Weighted clusters for the transverse-field Ising ferromagnet on the Cairo pentagonal lattice, J = (−0.4, −1), h = 1.5

Spins 1/2 with Pauli matrices X, Y, Z sit on the infinite Cairo pentagonal lattice (the dual of the tiling 3².4.3.4). Its 2D cell has six sites (A1, A2, B1 to B4), and B2(0,−1) is B2 shifted by (0,−1) cells. Each cell's ten bonds form two symmetry classes:
class 1, J₁ = −0.4: A1–B1, A1–B2(0,−1), A1–B3, A1–B4, A2–B1(1,0), A2–B2, A2–B3, A2–B4(1,1) (making a connected net)
class 2, J₂ = −1: B1–B2, B3–B4(1,0) (making dimers)
H = Σ J ZᵢZⱼ − h Σ Xᵢ counts each bond once, with h = 1.5. Bound the ground-state energy per site, e.

Bounds are rounded outwards (lower ones down, upper ones up). Unless stated otherwise, gaps and percentages come from the printed numbers.

Let z₁, z₂ be the means of ⟨ZZ⟩ over each class and x(A), x(B) those of ⟨X⟩ over each letter's sites. Then e = −(8/15)z₁ − (1/3)z₂ − 0.5 x(A) − x(B). A site's X term anticommutes with its half of its bonds, of norm 0.8 at an A site and 0.9 at a B site. Their squares add, so e ≥ −(1/3)√(1.5² + 0.8²) − (2/3)√(1.5² + 0.9²) ≥ −1.7329.

Any state bounds e from above. These repeat a unit along the given cell vectors, perhaps with commuting or disjoint gates on top, so that interval arithmetic can evaluate them on the infinite lattice.
optimized unit | repeated by | e ≤
six unentangled spins | (1,0) (0,1) | −1.5160
six spins with 10 commuting gates exp(−iθSᶻSᶻ), one a bond, in local axes | (1,0) (0,1) | −1.5861
one 12-site cluster | (1,1) (1,−1) | −1.5780
one 12-site cluster joined by three 4-site gates | (1,1) (1,−1) | −1.5912

For Anderson's cluster bound, spread one cell's total couplings, −3.2 for z₁, −2 for z₂, −3 for x(A) and −6 for x(B), over the matching terms in a cluster, to make an operator W. Averaged over its symmetry copies, ⟨W⟩ = 6e in the ground state, so e ≥ λ/6 for its lowest eigenvalue λ. The weights can be tuned, and other terms added with weights that cancel over equivalent places, since neither changes that average. These are six of 47 clusters tried with tuned weights, each the best trade-off of bound and simplicity in its size range, except V, picked as a weaker contrast:
I, a class-1 bond with three of its five neighbours: A1, B1, B2, B3, A2(−1,0)
II, a class-1 bond with its five neighbours: A1, B1, B2, B3, B4, A2(−1,0), B2(0,−1)
III, A1 with its four neighbours and four further sites: A1, B1, B3, B4, B2(0,−1), B2, B1(0,−1), B3(−1,0), B4(1,0)
IV, a pentagon with four of its seven neighbours and two further sites: A1, B1, B2, A2, B3, A1(0,1), A2(−1,0), B4, B4(1,1), B3(−1,0), B3(0,1)
V, B1 with two of its three neighbours and eight further sites: B1, A1, A2(−1,0), B4, B3(−1,0), B3, B4(0,1), A2, A1(0,1), B3(0,1), B4(1,1)
VI, A1 with its four neighbours and eight further sites: A1, B1, B3, B4, B2(0,−1), B2, B1(0,−1), B3(−1,0), B4(1,0), A2, A2(−1,0), A2(0,−1), A2(−1,−1)

The table has certified lower bounds on e, with the number of free weights in brackets. The gap is from a row's best bound to the best trial state's energy, relative to that energy's magnitude, 1.5912.
cluster | sites | bonds by class | equal weights | tuned weights | added pair terms | added three-site terms | gap | seconds
I | 5 | 3+1 | −1.6677 | −1.6229 (5) | −1.6173 (15) | −1.6172 (28) | 1.6% | 0.1
II | 7 | 5+1 | −1.6916 | −1.6123 (9) | −1.6027 (38) | −1.6025 (109) | 0.71% | 1
III | 9 | 4+4 | −1.6214 | −1.6093 (1) | −1.6066 (7) | −1.6065 (18) | 0.96% | 0.5
IV | 11 | 10+3 | −1.6225 | −1.6054 (9) | −1.6024 (52) | not run | 0.70% | 6
V | 11 | 10+2 | −1.6484 | −1.6214 (9) | −1.6168 (49) | not run | 1.6% | 5
VI | 13 | 12+4 | −1.6138 | −1.5999 (4) | −1.5969 (20) | not run | 0.36% | 28
On VI, tuned weights close 62% of the gap from −1.6138 and added pair terms 13%. The 7 sites of II beat the 11 of V by 0.0143.

Number the sites of IV from 1 to 11. Each row's terms share its weight evenly.
for | terms | equal weight | mean in a ground state of that W | tuned weight
z₁ | 1–2, 3–4 | −0.64 | 0.258 | −1.36
z₁ | 1–5, 4–5 | −0.64 | 0.228 | −0.37
z₁ | 1–8, 4–9 | −0.64 | 0.238 | −0.43
z₁ | 2–7, 3–6 | −0.64 | 0.240 | −0.95
z₁ | 6–11, 7–10 | −0.64 | 0.232 | −0.09
z₂ | 2–3 | −2/3 | 0.404 | −1.91
z₂ | 8–10, 9–11 | −4/3 | 0.385 | −0.09
x(A) | 1, 4 | −1.5 | 0.919 | −2.44
x(A) | 6, 7 | −1.5 | 0.945 | −0.56
x(B) | 2, 3 | −12/7 | 0.868 | −5.61
x(B) | 5 | −6/7 | 0.950 | −0.09
x(B) | 8, 9 | −12/7 | 0.900 | −0.25
x(B) | 10, 11 | −12/7 | 0.901 | −0.05
Equal weights let x(B) be 0.868 on site 2 but 0.950 on the equivalent site 5. Tuning gives these two terms the weights −2.8 and −0.090, and both means become 0.902 in a mixture of the tuned W's lowest states. With these rounded weights, interval Cholesky factorization proves W ≥ −9.6321, so e ≥ −1.6054.

That optimum still tells apart operators that the lattice makes equivalent. Added terms equalize the sets (a) and (b) in turn, each the best of up to four tried, using four of the 43 further free weights.
set | added terms | mean just before its turn | weight
(a) | Z₁Z₄ | 0.093 | −0.1
(a) | Z₁Z₇, Z₄Z₆ | 0.136 | 0.06
(a) | Z₆Z₇ | 0.149 | 0.04
(b) | Z₂Z₅, Z₃Z₅ | 0.129 | 0.1
(b) | Z₂Z₈, Z₃Z₉ | 0.102 | 0
(b) | Z₂Z₁₀, Z₃Z₁₁ | 0.088 | −0.1
The 13 earlier weights are now −1.4, −0.42, −0.49, −0.88, −0.01, −1.87, −0.13, −2.8, −0.2, −5.51, −0.07, −0.34, −0.08. With this rounding, W ≥ −9.6277, so e ≥ −1.6047, a gain of 0.0007. With unrounded weights, the two steps bring 55% and 45% of the gain. The table's −1.6024 comes from a separate certificate, with all 52 free weights tuned to seven decimals.

The best lower bound is the table's entry for VI with added pair terms, whose certificate isn't printed. So −1.5969 ≤ e ≤ −1.5912, which is 0.0752 to 0.0809 below the unentangled state's −1.5160. Quantum Monte Carlo on 864 sites at temperature 1/10 gives an uncertified −1.5940 ± 0.0004.
uncertified mean | optimum of cluster VI | best trial state | difference × coefficient in e
z₁ | 0.1839 | 0.1394 | 0.0237
z₂ | 0.3482 | 0.3263 | 0.0073
x(A) | 0.9409 | 0.9610 | −0.0101
x(B) | 0.9122 | 0.9276 | −0.0154
The last column adds up to 0.0055, which differs from cluster VI's gap of 0.0057 owing to rounding.

Retuning cluster IV, without added terms, at other values of h gives these bounds, beside its uncertified means:
h | e ≥ | z₁ | z₂ | x(A) | x(B)
0 | −0.8667 | 1.00 | 1.00 | 0.00 | 0.00
0.5 | −0.9402 | 0.91 | 0.92 | 0.32 | 0.29
1 | −1.1846 | 0.51 | 0.61 | 0.74 | 0.69
2 | −2.0758 | 0.14 | 0.26 | 0.97 | 0.95
2.5 | −2.5597 | 0.10 | 0.20 | 0.99 | 0.97
3.5 | −3.5420 | 0.07 | 0.14 | 0.99 | 0.98
Used as a trial state at another h, the original ground state has energy e + (−(1/3)x(A) − (2/3)x(B))(h − 1.5), which can't be below that row's bound. Since e ≤ −1.5912, h = 2.5 gives (1/3)x(A) + (2/3)x(B) ≤ (−2.5597 + 1.5912)/(−1) ≤ 0.969 and h = 1 gives (1/3)x(A) + (2/3)x(B) ≥ (−1.1846 + 1.5912)/0.5 ≥ 0.813.